Concavity in a coupling for the spin-3/2 XXZ model on a triangle with a tail

The bonds ⟨ij⟩ are 1–2, 1–3, 2–3, 3–4. H = Σ J [Δ SᵢᶻSⱼᶻ − SᵢˣSⱼˣ − SᵢʸSⱼʸ], in the sector whose total Sᶻ is N below its maximum. Bound the lowest eigenvalue E(Δ) over the whole range given, and at its midpoint the ground-state mean O of dH/dΔ, which is Σ J SᵢᶻSⱼᶻ.
  (a) N = 2; J = 4; 0 ≤ Δ ≤ 2
  (b) N = 2; J = 4; −4 ≤ Δ ≤ 0
  (c) N = 2; J = 4; −5/2 ≤ Δ ≤ 3/2

Bounds are rounded outwards (lower ones down, upper ones up). Percentages come from the rounded numbers as printed.

(a) Label each site by its number m of steps down from Sᶻ = 3/2, and write each coefficient as ψ times the root of the product of the binomial coefficients C(3, m). No off-diagonal element is positive, so by Perron–Frobenius some ground state is nonnegative and has every symmetry. Up to the site permutation (1 2), the amplitudes (with their weights) are ψ₁ on 2000 (6), ψ₂ on 1100 (9), ψ₃ on 1010 (18), ψ₄ on 1001 (18), ψ₅ on 0020 (3), ψ₆ on 0011 (9), ψ₇ on 0002 (3). The weight w counts the configurations that share an amplitude, times that product. H is symmetric for the squared norm Σ wψ², and ⟨H⟩ = Σ wψ(Hψ)/Σ wψ². On the amplitudes, H acts as
  (Hψ)₁ = 12Δψ₁ − 12ψ₂ − 12ψ₃
  (Hψ)₂ = −8ψ₁ + 16Δψ₂ − 12ψ₃
  (Hψ)₃ = −4ψ₁ − 6ψ₂ + (−6 + 10Δ)ψ₃ − 6ψ₄ − 4ψ₅
  (Hψ)₄ = −6ψ₃ + (−6 + 18Δ)ψ₄ − 6ψ₆
  (Hψ)₅ = −24ψ₃ − 12ψ₆
  (Hψ)₆ = −12ψ₄ − 4ψ₅ + 16Δψ₆ − 4ψ₇
  (Hψ)₇ = −12ψ₆ + 24Δψ₇

For any positive ψ, the lowest level is a weighted average of the entry-by-entry ratios Hψ/ψ, as the overlap of ψ with that nonnegative ground state shows. So the least ratio is a lower bound (Barta). Barta's bound at the two ends:
  at Δ = 0, ψ = (35, 31, 37, 20, 49, 21, 11) gives Hψ = (−816, −724, −864, −468, −1140, −480, −252) and E ≥ −117/5 = −23.4
  at Δ = 2, ψ = (8, 6, 14, 4, 53, 7, 2) gives Hψ = (−48, −40, −108, −6, −420, −44, 12) and E ≥ −420/53 ≥ −7.93
A minimum of linear functions is concave, so in between E lies above the chord through these bounds: E ≥ −23.4 + 7.735Δ.

The trial state (5, 4, 6, 2, 13, 3, 1) gives
  E ≤ [−3600 − 4032 − 15552 − 2376 − 7020 − 2160 − 108 + (1800 + 2304 + 6480 + 1296 + 1296 + 72)Δ]/(150 + 144 + 648 + 72 + 507 + 81 + 3) = (−34848 + 13248Δ)/1605,
so −15.665 ≤ E(1) ≤ −13.45. The midpoint's ground state is a trial state at both ends, so E(midpoint ± s) ≤ E(midpoint) ± sO. Thus (−7.93 + 13.45) ≤ O ≤ (−13.45 + 23.4), or 5.520 ≤ O ≤ 9.950. Numerically (uncertified) E(1) ≈ −13.497 and O ≈ 7.989, so the range is 55% of |O|.

(b) Now
  (Hψ)₁ = 12Δψ₁ − 12ψ₂ − 12ψ₃
  (Hψ)₂ = −8ψ₁ + 16Δψ₂ − 12ψ₃
  (Hψ)₃ = −4ψ₁ − 6ψ₂ + (−6 + 10Δ)ψ₃ − 6ψ₄ − 4ψ₅
  (Hψ)₄ = −6ψ₃ + (−6 + 18Δ)ψ₄ − 6ψ₆
  (Hψ)₅ = −24ψ₃ − 12ψ₆
  (Hψ)₆ = −12ψ₄ − 4ψ₅ + 16Δψ₆ − 4ψ₇
  (Hψ)₇ = −12ψ₆ + 24Δψ₇

Barta's bound at the two ends:
  at Δ = −4, ψ = (1, 1, 1, 2, 1, 5, 35) gives Hψ = (−72, −84, −72, −192, −84, −488, −3420) and E ≥ −684/7 ≥ −97.72
  at Δ = 0, ψ = (35, 31, 37, 20, 49, 21, 11) gives Hψ = (−816, −724, −864, −468, −1140, −480, −252) and E ≥ −117/5 = −23.4
The chord gives E ≥ −23.4 + 18.58Δ.

The trial state (1, 1, 1, 2, 1, 3, 8) gives
  E ≤ [−144 − 180 − 576 − 1296 − 180 − 1620 − 864 + (72 + 144 + 180 + 1296 + 1296 + 4608)Δ]/(6 + 9 + 18 + 72 + 3 + 81 + 192) = (−4860 + 7596Δ)/381,
so −60.560 ≤ E(−2) ≤ −52.62. The ends then give (−23.4 + 52.62)/2 ≤ O ≤ (−52.62 + 97.72)/2, or 14.610 ≤ O ≤ 22.550. Numerically E(−2) ≈ −52.690 and O ≈ 19.725, so the range is 40% of |O|.

(c) Now
  (Hψ)₁ = 12Δψ₁ − 12ψ₂ − 12ψ₃
  (Hψ)₂ = −8ψ₁ + 16Δψ₂ − 12ψ₃
  (Hψ)₃ = −4ψ₁ − 6ψ₂ + (−6 + 10Δ)ψ₃ − 6ψ₄ − 4ψ₅
  (Hψ)₄ = −6ψ₃ + (−6 + 18Δ)ψ₄ − 6ψ₆
  (Hψ)₅ = −24ψ₃ − 12ψ₆
  (Hψ)₆ = −12ψ₄ − 4ψ₅ + 16Δψ₆ − 4ψ₇
  (Hψ)₇ = −12ψ₆ + 24Δψ₇

Barta's bound at the two ends:
  at Δ = −5/2, ψ = (3, 4, 4, 10, 5, 16, 58) gives Hψ = (−186, −232, −240, −630, −288, −1012, −3672) and E ≥ −1836/29 ≥ −63.32
  at Δ = 3/2, ψ = (12, 9, 17, 5, 49, 8, 3) gives Hψ = (−96, −84, −175, −45, −504, −76, 12) and E ≥ −175/17 ≥ −10.30
The chord gives E ≥ −30.1825 + 13.255Δ.

The trial state (13, 12, 13, 9, 14, 9, 6) gives
  E ≤ [−23400 − 28080 − 73008 − 30132 − 17640 − 15228 − 1944 + (12168 + 20736 + 30420 + 26244 + 11664 + 2592)Δ]/(1014 + 1296 + 3042 + 1458 + 588 + 729 + 108) = (−189432 + 103824Δ)/8235,
so −36.810 ≤ E(−1/2) ≤ −29.3. The ends then give (−10.3 + 29.3)/2 ≤ O ≤ (−29.3 + 63.32)/2, or 9.500 ≤ O ≤ 17.010. Numerically E(−1/2) ≈ −29.311 and O ≈ 12.655, so the range is 59% of |O|.